A two-dimensional donor in a disc with a harmonic potential: hypervirial bounds

In effective atomic units, H = −½∇² − 1/r + ½r² acts in the 2D continuum region r < 1.5, with ψ = 0 at r = 1.5. States go as e^(imφ). Use moments of the density to locate E, the lowest level with m = 1, and its force on the wall at r = R = 1.5, meaning −∂E/∂R at fixed potential. Levels are counted within that sector.

Bounds, including intermediate ones, are rounded outwards (lower ones down, upper ones up), and the e at which the search starts is rounded down. Gaps come from the printed numbers.

With r = 1.5x and e = 4.5E, u = √r × (radial function) obeys −u″ + Qu = eu, where Q = (3/4)/x² − 3/x + (81/16)x². Let ∫u² dx = 1 and w = u′(1)². For g(0) = 0, the commutator with g∂ + ∂g gives ⟨Dg⟩ = g(1)w, where Dg = ½g‴ + 2(e − Q)g′ − Q′g. So
  g = x: w = 2e + 3⟨1/x⟩ − (81/4)⟨x²⟩
  g = x²: w = 4e⟨x⟩ − (3/2)⟨1/x⟩ + 9 − (243/8)⟨x³⟩
  g = x³: w = 6e⟨x²⟩ + 15⟨x⟩ − (81/2)⟨x⁴⟩
  g = x⁴: w = 8e⟨x³⟩ + (15/2)⟨x⟩ + 21⟨x²⟩ − (405/8)⟨x⁵⟩
  g = x⁵: w = 10e⟨x⁴⟩ + 24⟨x²⟩ + 27⟨x³⟩ − (243/4)⟨x⁶⟩
  g = x⁶: w = 12e⟨x⁵⟩ + (105/2)⟨x³⟩ + 33⟨x⁴⟩ − (567/8)⟨x⁷⟩
  g = x⁷: w = 14e⟨x⁶⟩ + 96⟨x⁴⟩ + 39⟨x⁵⟩ − 81⟨x⁸⟩
If Dg > 0 inside and g(1) ≤ 0, the two sides have opposite signs, so no level has that e. Dg is linear in e, so checking two energies excludes all between. The windows below are placed knowing the levels, from local-energy bounds.

The term ½r² is at least 0. Removing the wall at r = 1.5 lowers every level, to the Coulomb level n = 1 + 1/2 = 3/2, so E ≥ −1²/(2·1.5²) ≥ −0.2223. The search therefore starts at e = −2.

g = 3x − 7x² + 4x³ has g(1) = 0 and
  x·Dg = e(6x − 28x² + 24x³) + 39/2 − 63x + 60x² − (243/4)x³ + (1701/8)x⁴ − 162x⁵.
At e = −2 that is 39/2 − 75x + 116x² − (435/4)x³ + (1701/8)x⁴ − 162x⁵, which stays above 2.3 on 0 < x < 1, coming closest near x = 1.
At e = 3 that is 39/2 − 45x − 24x² + (45/4)x³ + (1701/8)x⁴ − 162x⁵, which stays above 0.57 on 0 < x < 1, coming closest near x = 0.52.
This excludes −2 ≤ e ≤ 3.

g = 5x + 10x² − 155x³ + 318x⁴ − 247x⁵ + 69x⁶ has g(1) = 0 and
  x·Dg = e(10x + 40x² − 930x³ + 2544x⁴ − 2470x⁵ + 828x⁶) + 90x + 60x² + (2595/4)x³ − (13401/4)x⁴ + (17109/2)x⁵ − (64395/4)x⁶ + (60021/4)x⁷ − (39123/8)x⁸.
At e = 3 that is 120x + 180x² − (8565/4)x³ + (17127/4)x⁴ + (2289/2)x⁵ − (54459/4)x⁶ + (60021/4)x⁷ − (39123/8)x⁸, which stays above x on 0 < x < 1, coming closest near x = 0.81.
At e = 7 that is 160x + 340x² − (23445/4)x³ + (57831/4)x⁴ − (17471/2)x⁵ − (41211/4)x⁶ + (60021/4)x⁷ − (39123/8)x⁸, which stays above 0.16x on 0 < x < 1, coming closest near x = 0.49.
This excludes 3 ≤ e ≤ 7.

g = −24x³ + 115x⁴ − 197x⁵ + 145x⁶ − 39x⁷ has g(1) = 0 and
  x·Dg = e(−144x³ + 920x⁴ − 1970x⁵ + 1740x⁶ − 546x⁷) + (1005/2)x² − 2313x³ + (4587/2)x⁴ + 2013x⁵ − (58743/8)x⁶ + (47871/4)x⁷ − (82215/8)x⁸ + 3159x⁹.
At e = 18 that is (1005/2)x² − 4905x³ + (37707/2)x⁴ − 33447x⁵ + (191817/8)x⁶ + (8559/4)x⁷ − (82215/8)x⁸ + 3159x⁹, which stays above 2.2x² on 0 < x < 1, coming closest near x = 0.68.
At e = 25 that is (1005/2)x² − 5913x³ + (50587/2)x⁴ − 47237x⁵ + (289257/8)x⁶ − (6729/4)x⁷ − (82215/8)x⁸ + 3159x⁹, which stays above 0.76x² on 0 < x < 1, coming closest near x = 0.77.
This excludes 18 ≤ e ≤ 25.

Local-energy bounds show that the lowest level is the only one between e = 7 and 18, with the next Δ ≈ 33.1 higher. For each degree of g, linear programs extend chains of excluded windows inwards from those two values until the steps become small, each aimed part of the way to the known level and checked exactly. On what is left, any g with g(1) = 1 puts w between the extremes of Dg.
degree | new windows | e ≥ | e ≤ | gap/Δ | w ≥ | w ≤ | seconds
4 | 0 | 7 | 18 | 0.33 | 14 | 38 | 0.06
6 | 3 | 7 | 18 | 0.33 | 16 | 37 | 0.1
8 | 16 | 9.74 | 9.94 | 0.0060 | 20.20 | 20.59 | 0.4
10 | 10 | 9.806 | 9.857 | 0.0015 | 20.343 | 20.433 | 0.4
12 | 16 | 9.830 | 9.846 | 4.8e-4 | 20.386 | 20.413 | 0.7
14 | 7 | 9.8367 | 9.8449 | 2.5e-4 | 20.397 | 20.412 | 0.5
16 | 8 | 9.8406 | 9.8442 | 1.1e-4 | 20.4039 | 20.4100 | 0.7
The best of these give 2.18680 ≤ E ≤ 2.18760, and the force w/(2R³) = w/6.75 lies between 3.02280 and 3.02371.

The eigenfunction has e ≈ 9.84, ⟨1/x⟩ ≈ 2.247, ⟨x⟩ ≈ 0.5175 and ⟨x²⟩ ≈ 0.2972 (uncertified), so the first relation reads w ≈ 19.68 + 6.74 − 6.02 ≈ 20.4.